Confining the equilibrium size of ¹Π in two electrons on charges 5/4 and 1

Two electrons move in the continuum around fixed point charges: X(1) and X(2) are a distance R apart. In atomic units Ĥ = h₁ + h₂ + 1/r₁₂ + C/R, with h = −∇²/2 − (5/4)/r_X(1) − 1/r_X(2). Here C/R is the centres' exact repulsion, so C is 1.25. The point group is C∞v, of whose rotations about the z axis only multiples of 45° are used to sort the states. E(R) is the lowest level in ¹Π (transforming like x) or ¹Φ. Where is its minimum?

Bounds are rounded outwards (lower ones down, upper ones up), and each chord's constant term comes from its rounded slope. Gaps and the percentage come from the printed numbers, and the gaps are rounded up.

At each size, h is replaced by certified lower bounds on its levels, and 1/r₁₂ by the smaller (Q r₁₂ Q)⁻¹ on a set Q of orbital pairs. That is Bazley's lower bound on E, and it also gives a ρ below the next level. A normalized ψ of K correlated Gaussians gives the upper bound λ, with residual r = (Ĥ − λ)ψ. For a shift c that makes Ĥ + c positive, (Ĥ − E)(Ĥ − ρ)/(Ĥ + c) ≥ 0. This weighted form of Temple's inequality puts E within the gap μ(ρ + c)/(ρ − λ) of λ, for a certified μ ≥ ⟨r|(Ĥ + c)⁻¹|r⟩, rounded up far enough to cover the rounding of λ. An uncertified scan with a small basis locates the well and guides the choice of sizes. At R = 2.2, where ρ = −0.848 and c = 4.132:

K | λ | weighted gap
8 | −0.892 | 0.0120·3.284/0.044 ≤ 0.896
16 | −0.8981 | 0.00269·3.284/0.0501 ≤ 0.1764
32 | −0.8993 | 0.000436·3.284/0.0513 ≤ 0.0280
64 | −0.89955 | 7.89×10⁻⁵·3.284/0.05155 ≤ 0.00503
128 | −0.89958 | 1.88×10⁻⁵·3.284/0.05158 ≤ 0.00120
256 | −0.899586 | 4.39×10⁻⁶·3.284/0.051586 ≤ 0.000280

The well's lowest upper bound is U = −0.899586, at R = 2.2. Other sizes, each with its own c, can do with fewer Gaussians where they lie well above that:

R | Bazley | ρ | K | λ | weighted gap | best lower bound L | seconds
0.5 | 0.1561 | 0.214 | 8 | 0.1655 | 0.0112·5.914/0.0485 ≤ 1.3658 | 0.1561 | 11
1.2 | −0.8075 | −0.750 | 8 | −0.797 | 0.0121·3.909/0.047 ≤ 1.007 | −0.8075 | 11
1.7 | −0.8939 | −0.836 | 128 | −0.887755 | 1.46×10⁻⁵·3.529/0.051755 ≤ 0.000996 | −0.888751 | 19
1.95 | −0.9032 | −0.845 | 256 | −0.897500 | 3.98×10⁻⁶·3.414/0.052500 ≤ 0.000259 | −0.897759 | 50
2.06 | −0.9045 | −0.848 | 256 | −0.899044 | 3.93×10⁻⁶·3.446/0.051044 ≤ 0.000266 | −0.899310 | 50
2.2 | −0.9048 | −0.848 | 256 | −0.899586 | 4.39×10⁻⁶·3.284/0.051586 ≤ 0.000280 | −0.899866 | 49
2.35 | −0.9041 | −0.848 | 256 | −0.899063 | 4.38×10⁻⁶·3.321/0.051063 ≤ 0.000285 | −0.899348 | 53
2.45 | −0.9031 | −0.847 | 256 | −0.898357 | 4.11×10⁻⁶·3.343/0.051357 ≤ 0.000268 | −0.898625 | 44
2.65 | −0.9012 | −0.846 | 256 | −0.896619 | 4.87×10⁻⁶·3.383/0.050619 ≤ 0.000326 | −0.896945 | 47
2.95 | −0.8983 | −0.857 | 256 | −0.894268 | 3.98×10⁻⁶·3.22/0.037268 ≤ 0.000344 | −0.894612 | 45
3.2 | −0.8966 | −0.854 | 256 | −0.893127 | 3.60×10⁻⁶·3.236/0.039127 ≤ 0.000298 | −0.893425 | 48
3.4 | −0.8960 | −0.854 | 256 | −0.892817 | 2.90×10⁻⁶·3.239/0.038817 ≤ 0.000242 | −0.893059 | 45
3.65 | −0.8965 | −0.853 | 256 | −0.893053 | 3.10×10⁻⁶·3.245/0.040053 ≤ 0.000252 | −0.893305 | 44
3.9 | −0.8964 | −0.853 | 256 | −0.893768 | 7.59×10⁻⁶·3.247/0.040768 ≤ 0.000605 | −0.894373 | 33
4.4 | −0.8981 | −0.865 | 256 | −0.895843 | 2.47×10⁻⁶·3.271/0.030843 ≤ 0.000262 | −0.896105 | 48

Scaling lengths by R turns R²Ĥ into a kinetic energy plus R times a fixed potential, so R²E is concave and lies above its chords. Between sizes a and b, R²(E − U) is therefore at least its own chord less |U|(R − a)(b − R). Give each size with L > U the reach w = R√((L − U)/|U|), rounded down. By Cauchy–Schwarz, E stays above U between two sizes whose reaches add up to more than the step between them:

R | L − U | w | w + next w, against the step
0.5 | 1.055686 | 0.541 | 0.924 > 0.7
1.2 | 0.092086 | 0.383 | 0.569 > 0.5
1.7 | 0.010835 | 0.186 | 0.2738 > 0.25
1.95 | 0.001827 | 0.0878 | 0.1238 > 0.11
2.06 | 0.000276 | 0.036 | —
2.2 | −0.000280 | no reach | —
2.35 | 0.000238 | 0.0382 | 0.1182 > 0.1
2.45 | 0.000961 | 0.08 | 0.223 > 0.2
2.65 | 0.002641 | 0.143 | 0.362 > 0.3
2.95 | 0.004974 | 0.219 | 0.483 > 0.25
3.2 | 0.006161 | 0.264 | 0.553 > 0.2
3.4 | 0.006527 | 0.289 | 0.593 > 0.25
3.65 | 0.006281 | 0.304 | 0.6 > 0.25
3.9 | 0.005213 | 0.296 | 0.569 > 0.5
4.4 | 0.003481 | 0.273 | —

For small R, uniting the centres and dropping the electrons' repulsion (1s², charge 9/4) gives E ≥ −5.0625 + 1.25/R, which is at least 1.18 up to R = 0.2. Its reach there is 0.304, and 0.845 > 0.3 joins it to R = 0.5. Over R ≤ 4.4, then, E is lowest between R = 2.06 and 2.35 (±6.6%), which proves a local minimum. The chords there, rounded down to R²E ≥ 4.115271 − 3.850283R and 4.610352 − 4.075320R, keep E above −0.90059 and −0.90060, so that minimum is in [−0.90060, −0.899586]. E is at least −0.893059 at R = 3.4 and down to −0.895843 or less at 4.4, so a barrier separates the well from the latter size. Scaling a trial function of kinetic energy T from its own size a gives E(R) ≤ T(a/R)² + (λ − T)(a/R). That is weakest between R = 3.9 and 4.4, where T = 0.9075 and 0.9153, and keeps E below −0.891 all the way. So the barrier is between 0.006527 and 0.00960 high. The minimum is at least 0.38065 above separated centres with one 1s electron on a charge 5/4 and one 1s electron on a charge 1 (−25/32 − 1/2 = −1.28125). Bazley's bounds alone first exceed U at R = 1.7 and 2.95, going outwards.